Bounds on Be₃¹⁰⁺ (isosceles triangle with apex angle 120°, R = 0.8 bohr) carried over from other molecules

Two electrons move in the continuum around fixed nuclei: Be(1) and Be(3) are each a distance R from Be(2), at an angle of 120°, where R = 0.8. In atomic units Ĥ = h₁ + h₂ + 1/r₁₂, with h = −∇²/2 − 4/r_Be(1) − 4/r_Be(2) − 4/r_Be(3). Energies omit the nuclear repulsion, 2·16/0.8 + 16/1.3856 ≈ 51.547. The point group is C2v, with Be(1) at (0, 0.69, −0.13), Be(2) at (0, 0, 0.27) and Be(3) at (0, −0.69, −0.13). How well do certified results for other charges and sizes bound the energy E of its lowest singlet and triplet, with no new integral?

Bounds are rounded outwards (lower ones down, upper ones up), with L/κ and its weighted sum rounded down and the cost of missing charge up. Percentages come from the printed numbers.

Let another molecule have the certified lower bound L, and fit on some of these centres when enlarged κ times. Scaling gives κT − ΣZ/r + 1/r₁₂ ≥ L/κ with its charges Z, where T is the kinetic energy. Averaging over equivalent placings shares those charges out. From a library of solved molecules of comparable charge and size, a linear program picks some, with weights w that use no more repulsion than Ĥ has (Σw ≤ 1), and leave a share t = 1 − Σwκ ≥ 0 of T. If charges totalling z are missing once w is rounded down, they and tT are bounded like a hydrogenic atom, which costs z²/t for singlets and 5z²/(8t) for triplets. Then E is at least Σ wL/κ less that cost. Each row names a molecule, its charges and the centres that it is put on, and κ is the first two centres' distance here over that in the molecule (rounded up if irrational).

singlets of diatomics | L | κ | Z at Be(1) | Z at Be(2) | L/κ | w
B₂⁸⁺ (5, 5) on Be(1), Be(2) | −34.558 | 0.8/1 = 0.8 | 2.5 | 5 | −43.198 | 0.518
C₂¹⁰⁺ (6, 6) on Be(1), Be(2) | −50.861 | 0.8/0.8 = 1 | 3 | 6 | −50.861 | 0.234
O₂¹⁴⁺ (8, 8) on Be(1), Be(3) | −79.077 | 1.385641/1 ≈ 1.38565 | 8 | 0 | −57.069 | 0.222
F₂¹⁶⁺ (9, 9) on Be(1), Be(3) | −102.462 | 1.385641/0.8 ≈ 1.73206 | 9 | 0 | −59.157 | 0.024
weighted sum |  | 0.99758374 | 3.989 | 3.994 | −48.3672 | 0.998

With z = 2·0.011 + 0.006 and t = 0.00241626, E ≥ −48.3672 − 0.3245 = −48.6917.

singlets of up to three centres | L | κ | Z at Be(1) | Z at Be(2) | L/κ | w
Li₃⁷⁺ (3, 3, 3) on Be(1), Be(2), Be(3) | −16.065 | 0.8/1.5 = 8/15 | 3 | 3 | −30.122 | 0.25
B₃¹³⁺ (5, 5, 5) on Be(1), Be(2), Be(3) | −58.189 | 0.8/0.6 = 4/3 | 5 | 5 | −43.642 | 0.65
weighted sum |  | 1 | 4 | 4 | −35.8978 | 0.9

No charge is missing, so E ≥ −35.8978. From above, the library's best singlet trial function for this shape, that of B₃¹³⁺ (5, 5, 5) on Be(1), Be(2), Be(3), with κ = 4/3, has T ≤ 22.426, 1/r₁₂ ≤ 2.399 and Σ1/r ≥ 4.352 at Be(1)/Be(3) and 7.897 at Be(2), so E ≤ 22.426/(4/3)² + (2.399 − 8·4.352 − 4·7.897)/(4/3) ≤ −35.389.

triplets of diatomics | L | κ | Z at Be(1) | Z at Be(2) | L/κ | w
Ne₂¹⁸⁺ (10, 10) on Be(1), Be(3) | −123.845 | 1.385641/0.8 ≈ 1.73206 | 10 | 0 | −71.502 | 0.204
BeLi⁵⁺ (4, 3) on Be(2), Be(1) | −17.246 | 0.8/1.25 = 0.64 | 1.5 | 4 | −26.947 | 0.099
B₂⁸⁺ (5, 5) on Be(1), Be(2) | −34.001 | 0.8/1 = 0.8 | 2.5 | 5 | −42.502 | 0.571
C₂¹⁰⁺ (6, 6) on Be(1), Be(2) | −49.728 | 0.8/0.8 = 1 | 3 | 6 | −49.728 | 0.124
weighted sum |  | 0.99750024 | 3.988 | 3.995 | −47.6891 | 0.998

With z = 2·0.012 + 0.005 and t = 0.00249976, E ≥ −47.6891 − 0.2103 = −47.8994.

triplets of up to three centres | L | κ | Z at Be(1) | Z at Be(2) | L/κ | w
Li₃⁷⁺ (3, 3, 3) on Be(1), Be(2), Be(3) | −15.716 | 0.8/1.5 = 8/15 | 3 | 3 | −29.468 | 0.25
B₃¹³⁺ (5, 5, 5) on Be(1), Be(2), Be(3) | −54.247 | 0.8/0.6 = 4/3 | 5 | 5 | −40.686 | 0.65
weighted sum |  | 1 | 4 | 4 | −33.8129 | 0.9

No charge is missing, so E ≥ −33.8129. From above, the library's best triplet trial function for this shape, that of C₃¹⁶⁺ (6, 6, 6) on Be(1), Be(2), Be(3), with κ = 1.6, has T ≤ 38.348, 1/r₁₂ ≤ 1.709 and Σ1/r ≥ 6.342 at Be(1)/Be(3) and 7.067 at Be(2), so E ≤ 38.348/1.6² + (1.709 − 8·6.342 − 4·7.067)/1.6 ≤ −33.329.

Solving this system directly shows the losses. In brackets is each bound's distance from the direct upper bound, relative to the ionization energy (the ion's ground energy, from a separate trial function, less this level's upper bound: −18.690 + 35.432 = 16.742 for ¹A₁, −18.690 + 33.377 = 14.687 for ³B₂):

spin | direct enclosure | direct, without electron repulsion | carried lower bounds | carried upper bound
singlet | [−35.432712, −35.432594] | −37.414 (12%) | −48.6917 (79%), −35.8978 (2.8%) | −35.389 (0.26%)
triplet | [−33.3777257, −33.3776407] | −34.502 (7.7%) | −47.8994 (99%), −33.8129 (3.0%) | −33.329 (0.33%)

The carried bounds alone put the triplet at least 1.5761 above the singlet.